Testing a trial state with one node for a well between two plateaus

(a) A particle on the line has H = −d²/dx² + V with V = 8 tanh⁴x − (1/4) tanh²x − (1/2) tanh x (ħ²/2m = 1). E₀ < E₁ < … are its levels. Put t = tanh x ∈ (−1, 1), so that t′ = 1 − t² and V = 8t⁴ − t²/4 − t/2, which tends to 33/4 on the left and 29/4 on the right. The state ψ = (1/3 + t)φ with φ = sech²x has as many nodes as the eigenfunction of E₁, and mean energy C. Prove or refute the claim E₁ ≤ C.
(b) A particle on the line has H = −d²/dx² + V with V = 20 tanh⁴x − (1/4) tanh²x − (1/2) tanh x (ħ²/2m = 1). Put t = tanh x ∈ (−1, 1), so that t′ = 1 − t² and V = 20t⁴ − t²/4 − t/2, which tends to 81/4 on the left and 77/4 on the right. The state ψ = (1/4 + t)φ with φ = sech³x has as many nodes as the eigenfunction of E₁, and mean energy C. The rest is as in (a).
(c) A particle on the line has H = −d²/dx² + V with V = 36 tanh⁴x − (1/4) tanh²x − (1/2) tanh x (ħ²/2m = 1). Put t = tanh x ∈ (−1, 1), so that t′ = 1 − t² and V = 36t⁴ − t²/4 − t/2, which tends to 145/4 on the left and 141/4 on the right. The state ψ = (1/4 + t)φ with φ = sech⁴x has as many nodes as the eigenfunction of E₁, and mean energy C. The rest is as in (a).

Bounds are rounded outwards (lower ones down, upper ones up), and C is rounded towards E₁. Gaps and percentages come from the rounded numbers as printed.

(a) The variational principle covers the trial state only if it is orthogonal to the exact lowest state. Here ψ′/φ = −3t² − 2t/3 + 1. Averaging over the normalized φ², (n + 4)⟨tⁿ⁺¹⟩ = n⟨tⁿ⁻¹⟩, so ⟨t⟩ = 0, ⟨t²⟩ = 1/5, ⟨t³⟩ = 0, ⟨t⁴⟩ = 3/35, ⟨t⁵⟩ = 0 and ⟨t⁶⟩ = 1/21. Then
  norm = ⟨t² + 2t/3 + 1/9⟩ = 1/5 + 1/9 = 14/45
  kinetic = ⟨9t⁴ + 4t³ − 50t²/9 − 4t/3 + 1⟩ = 27/35 − 10/9 + 1 = 208/315
  potential = ⟨8t⁶ + 16t⁵/3 + 23t⁴/36 − 2t³/3 − 13t²/36 − t/18⟩ = 8/21 + 23/420 − 13/180 = 229/630
so C = (208/315 + 229/630)/(14/45) = 645/196 < 3.291.

The Rosen–Morse potential V₀ = 35t²/4 − 5t/12 has levels eₙ = 35/4 − (5/2 − n)² − (25/576)/(5/2 − n)² while 5/2 − n > √30/12, and a continuum from 25/3. Since
  V − V₀ + 21/8 = 8t⁴ − 9t² − t/12 + 21/8 = 8(t − 3/4)²(t + 3/4)² + (3/32 − t/12) ≥ 0
min–max gives E₁ ≥ 8399/1296 − 21/8 = 4997/1296. That exceeds C, so the claim is false.

A second Ritz value is always an upper bound. Take φ = e^(x/4) (sech x)^(3/2) and the orthogonal χ = (t − 1/6)φ. Matrix elements are taken as (g, Hh) = ∫(g′h′ + Vgh). Averaging over the normalized φ², (n + 3)⟨tⁿ⁺¹⟩ = n⟨tⁿ⁻¹⟩ + (1/2)⟨tⁿ⟩, so ⟨t⟩ = 1/6, ⟨t²⟩ = 13/48, ⟨t³⟩ = 3/32, ⟨t⁴⟩ = 55/384, ⟨t⁵⟩ = 49/768 and ⟨t⁶⟩ = 383/4096. Then
  (φ, Hφ) = ⟨8t⁴ + 2t² − 5t/4 + 1/16⟩ = 55/48 + 13/24 − 5/24 + 1/16 = 37/24
  (φ, Hχ) = ⟨8t⁵ − 4t⁴/3 + 7t³/2 − 11t²/6 − 59t/48 + 23/96⟩ = 49/96 − 55/288 + 21/64 − 143/288 − 59/288 + 23/96 = 107/576
  (χ, Hχ) = ⟨8t⁶ − 8t⁵/3 + 56t⁴/9 − 35t³/12 − 631t²/144 + 17t/18 + 529/576⟩ = 383/512 − 49/288 + 385/432 − 35/128 − 8203/6912 + 17/108 + 529/576 = 14995/13824
  ‖χ‖² = ⟨t² − t/3 + 1/36⟩ = 13/48 − 1/18 + 1/36 = 35/144
The Ritz values solve (E − 37/24)(E − 2999/672) = 11449/80640, so E₀ ≤ 1345/448 − √((1963/1344)² + 11449/80640) < 1.494 and E₁ ≤ 1345/448 + √((1963/1344)² + 11449/80640) < 4.511.

So 3.855 ≤ E₁ ≤ 4.511, a gap of 21% of the spacing E₁ − E₀ (3.06). Numerically (uncertified) E₁ ≈ 4.4647. On the same scale the lower bound misses it by 20%, and the upper by 1.5%.

(b) Here ψ′/φ = −4t² − 3t/4 + 1. Averaging over the normalized φ², (n + 6)⟨tⁿ⁺¹⟩ = n⟨tⁿ⁻¹⟩, so ⟨t⟩ = 0, ⟨t²⟩ = 1/7, ⟨t³⟩ = 0, ⟨t⁴⟩ = 1/21, ⟨t⁵⟩ = 0 and ⟨t⁶⟩ = 5/231. Then
  norm = ⟨t² + t/2 + 1/16⟩ = 1/7 + 1/16 = 23/112
  kinetic = ⟨16t⁴ + 6t³ − 119t²/16 − 3t/2 + 1⟩ = 16/21 − 17/16 + 1 = 235/336
  potential = ⟨20t⁶ + 10t⁵ + t⁴ − 5t³/8 − 17t²/64 − t/32⟩ = 100/231 + 1/21 − 17/448 = 2181/4928
so C = (235/336 + 2181/4928)/(23/112) = 16883/3036 < 5.57.

The Rosen–Morse potential V₀ = 130t²/9 − 4t/9 has levels eₙ = 130/9 − (10/3 − n)² − (4/81)/(10/3 − n)² while 10/3 − n > √2/3, and a continuum from 14. Since
  V − V₀ + 17/6 = 20t⁴ − 529t²/36 − t/18 + 17/6 = 20(t² − 3/8)² + (1/27)(t − 3/4)² + 29t²/108 ≥ 0
min–max gives E₁ ≥ 3965/441 − 17/6 = 5431/882. That exceeds C, so the claim is false.

Take φ = (sech x)^(5/2) and the orthogonal χ = tφ. Averaging over the normalized φ², (n + 5)⟨tⁿ⁺¹⟩ = n⟨tⁿ⁻¹⟩, so ⟨t⟩ = 0, ⟨t²⟩ = 1/6, ⟨t³⟩ = 0, ⟨t⁴⟩ = 1/16, ⟨t⁵⟩ = 0 and ⟨t⁶⟩ = 1/32. Then
  (φ, Hφ) = ⟨20t⁴ + 6t² − t/2⟩ = 5/4 + 1 = 9/4
  (φ, Hχ) = ⟨20t⁵ + 17t³/2 − t²/2 − 5t/2⟩ = −1/12
  (χ, Hχ) = ⟨20t⁶ + 12t⁴ − t³/2 − 7t² + 1⟩ = 5/8 + 3/4 − 7/6 + 1 = 29/24
  ‖χ‖² = ⟨t²⟩ = 1/6
The Ritz values solve (E − 9/4)(E − 29/4) = 1/24, so E₀ ≤ 19/4 − √((5/2)² + 1/24) = 19/4 − √906/12 < 2.25 and E₁ ≤ 19/4 + √((5/2)² + 1/24) = 19/4 + √906/12 < 7.26.

So 6.15 ≤ E₁ ≤ 7.26, a gap of 22% of the spacing E₁ − E₀ (5.01). Numerically (uncertified) E₁ ≈ 7.183. On the same scale the lower bound misses it by 21%, and the upper by 1.5%.

(c) Here ψ′/φ = −5t² − t + 1. Averaging over the normalized φ², (n + 8)⟨tⁿ⁺¹⟩ = n⟨tⁿ⁻¹⟩, so ⟨t⟩ = 0, ⟨t²⟩ = 1/9, ⟨t³⟩ = 0, ⟨t⁴⟩ = 1/33, ⟨t⁵⟩ = 0 and ⟨t⁶⟩ = 5/429. Then
  norm = ⟨t² + t/2 + 1/16⟩ = 1/9 + 1/16 = 25/144
  kinetic = ⟨25t⁴ + 10t³ − 9t² − 2t + 1⟩ = 25/33 − 1 + 1 = 25/33
  potential = ⟨36t⁶ + 18t⁵ + 2t⁴ − 5t³/8 − 17t²/64 − t/32⟩ = 60/143 + 2/33 − 17/576 = 37121/82368
so C = (25/33 + 37121/82368)/(25/144) = 99521/14300 < 6.96.

The Rosen–Morse potential V₀ = 99t²/4 − 9t/20 has levels eₙ = 99/4 − (9/2 − n)² − (81/1600)/(9/2 − n)² while 9/2 − n > 3√10/20, and a continuum from 243/10. Since
  V − V₀ + 53/12 = 36t⁴ − 25t² − t/20 + 53/12 = 36(t² − 7/20)² + (1/5)(t − 1/8)² + 17/4800 ≥ 0
min–max gives E₁ ≥ 244919/19600 − 53/12 = 475057/58800. That exceeds C, so the claim is false.

Take φ = sech⁴x and the orthogonal χ = tφ. Averaging over the normalized φ², (n + 8)⟨tⁿ⁺¹⟩ = n⟨tⁿ⁻¹⟩, so ⟨t⟩ = 0, ⟨t²⟩ = 1/9, ⟨t³⟩ = 0, ⟨t⁴⟩ = 1/33, ⟨t⁵⟩ = 0 and ⟨t⁶⟩ = 5/429. Then
  (φ, Hφ) = ⟨36t⁴ + 63t²/4 − t/2⟩ = 12/11 + 7/4 = 125/44
  (φ, Hχ) = ⟨36t⁵ + 79t³/4 − t²/2 − 4t⟩ = −1/18
  (χ, Hχ) = ⟨36t⁶ + 99t⁴/4 − t³/2 − 10t² + 1⟩ = 60/143 + 3/4 − 10/9 + 1 = 5449/5148
  ‖χ‖² = ⟨t²⟩ = 1/9
The Ritz values solve (E − 125/44)(E − 5449/572) = 1/36, so E₀ ≤ 3537/572 − √((478/143)² + 1/36) < 2.84 and E₁ ≤ 3537/572 + √((478/143)² + 1/36) < 9.54.

So 8.07 ≤ E₁ ≤ 9.54, a gap of 22% of the spacing E₁ − E₀ (6.62). Numerically (uncertified) E₁ ≈ 9.414. On the same scale the lower bound misses it by 20%, and the upper by 1.9%.